15 repelling beads joined by 30 springs into a circulant graph

Classical beads a to o move in three dimensions. Each of the springs ab, ag, ai, al, bc, bj, bo, cd, cl, cn, de, dh, do, ef, ei, em, fg, fj, fn, gh, gk, hi, hn, ij, jk, kl, ko, lm, mn, mo has the energy r²/2, and each of the 105 pairs of beads adds 1/r², r being their distance. Springs can cross. Enclose the lowest energy E₀.

Bounds are rounded outwards (lower ones down, upper ones up), the best c down, and energies in other dimensions up. Unless stated otherwise, gaps come from the printed bounds, and shares of the gap are rounded so that they add up.

For any w > 0, 1/r² ≥ m(w) − wr²/2 with m = √(2w), and equality at w = 2/r⁴. Giving each pair a weight w leaves Σ m(w) plus a quadratic form in the positions, with the matrix Ω = L − L(w), where L is the springs' graph Laplacian and L(w) that of the weights. So Ω ⪰ 0 proves E₀ ≥ Σ m(w).

Equal weights. The degrees are 4, 4, 4, 4, 4, 4, 4, 4, 4, 4, 4, 4, 4, 4, 4, and det(λ − L) = λ(λ − 3)²(λ² − 10λ + 20)²(λ⁴ − 17λ³ + 104λ² − 268λ + 241)². Its lowest nonzero root, 2.0437, must cover the eigenvalue 15w of L(w), so w = 0.1362 (rounded down) and E₀ ≥ 54.80.

Paths. There are 30, 60, 15 pairs at graph distances D = 1, 2, 3. Try w = c/D⁴. By Cauchy–Schwarz a pair's r² is at most D times the sum of r² along a shortest path, so it loads each spring there by c/D³, shared equally among such paths. The loads, divided by c, are
ab ag ai al bc bj bo cd cl cn de dh do ef ei em fg fj fn gh gk hi hn ij jk kl ko lm mn mo: 1 + 4/8 + (3/2)/27 = 1.5556
Loads up to 1 keep Ω ⪰ 0, so c ≈ 0.643. The unrounded c gives m ≈ 1.1339, 0.2835, 0.1260 and E₀ ≥ 52.91. Testing Ω directly allows c = 0.7697, for 57.90.

Free weights. E is convex in the Gram matrix of the beads, so its minimum in 14 dimensions is easy to find, and its unrounded distances give the best w, here rounded down.
pairs | D | r | w | m | r in 3D
ab ag bo cd cl de ef fg hi hn ij jk kl mn mo | 1 | 1.450 | 0.452 | 0.9508 | 1.27–2.04
ai al bc bj cn dh do ei em fj fn gh gk ko lm | 1 | 1.468 | 0.43 | 0.9274 | 1.25–1.83
ac ah bd bi ch di ej eo fk fm gl gn jo km ln | 2 | 1.936 | 0.142 | 0.5329 | 2.31–2.59
ae am bf bn cf cj dg dk el go hk ho il im jn | 2 | 2.375 | 0.0628 | 0.3544 | 2.02–2.96
af ao bg bm ce ck df dl eg hj hm ik in jl no | 2 | 2.210 | 0.0838 | 0.4094 | 2.09–2.28
aj ak bk bl cm co dm dn eh en fh fi gi gj lo | 2 | 1.675 | 0.254 | 0.7127 | 1.23–1.65
ad an be bh cg ci dj ek fl fo gm hl io jm kn | 3 | 2.338 | 0.0669 | 0.3658 | 2.62–2.75
Ω has the diagonal 1.017, 1.017, 1.017, 1.017, 1.017, 1.017, 1.017, 1.017, 1.017, 1.017, 1.017, 1.017, 1.017, 1.017, 1.017, and exact elimination finds only the positive pivots 1.02, 0.722, 0.660, 0.681, 0.627, 0.544, 0.361, 0.378, 0.008, 0.007, 0.01, 0.01, 0.01, 0.003. So E₀ ≥ 63.80. Weights of 14 digits (0.02 s) give 63.84, and with the best of 150 descents in 3D,
63.84 ≤ E₀ ≤ 69.20.

Relative to the upper bound, the gap is 21% with equal weights, 24% with paths, 16% with the best c and 7.7% with free weights. The relaxed optimum spans 6 dimensions (numerically), with Σx² = 7.66, 7.66, 4.03, 4.03, 1.71, 1.71 along its principal axes. The trial has Σx² = 11.7, 11.7, 6.77. Of the gap, from unrounded values, 0.8% is the quadratic form Ω, and the tangents lose 99.2%, led by the rows of ab (28.3%), aj (26.7%) and ai (17.6%). The best energies found in 1D (156.28) and in 2D (78.28) obey the same bound.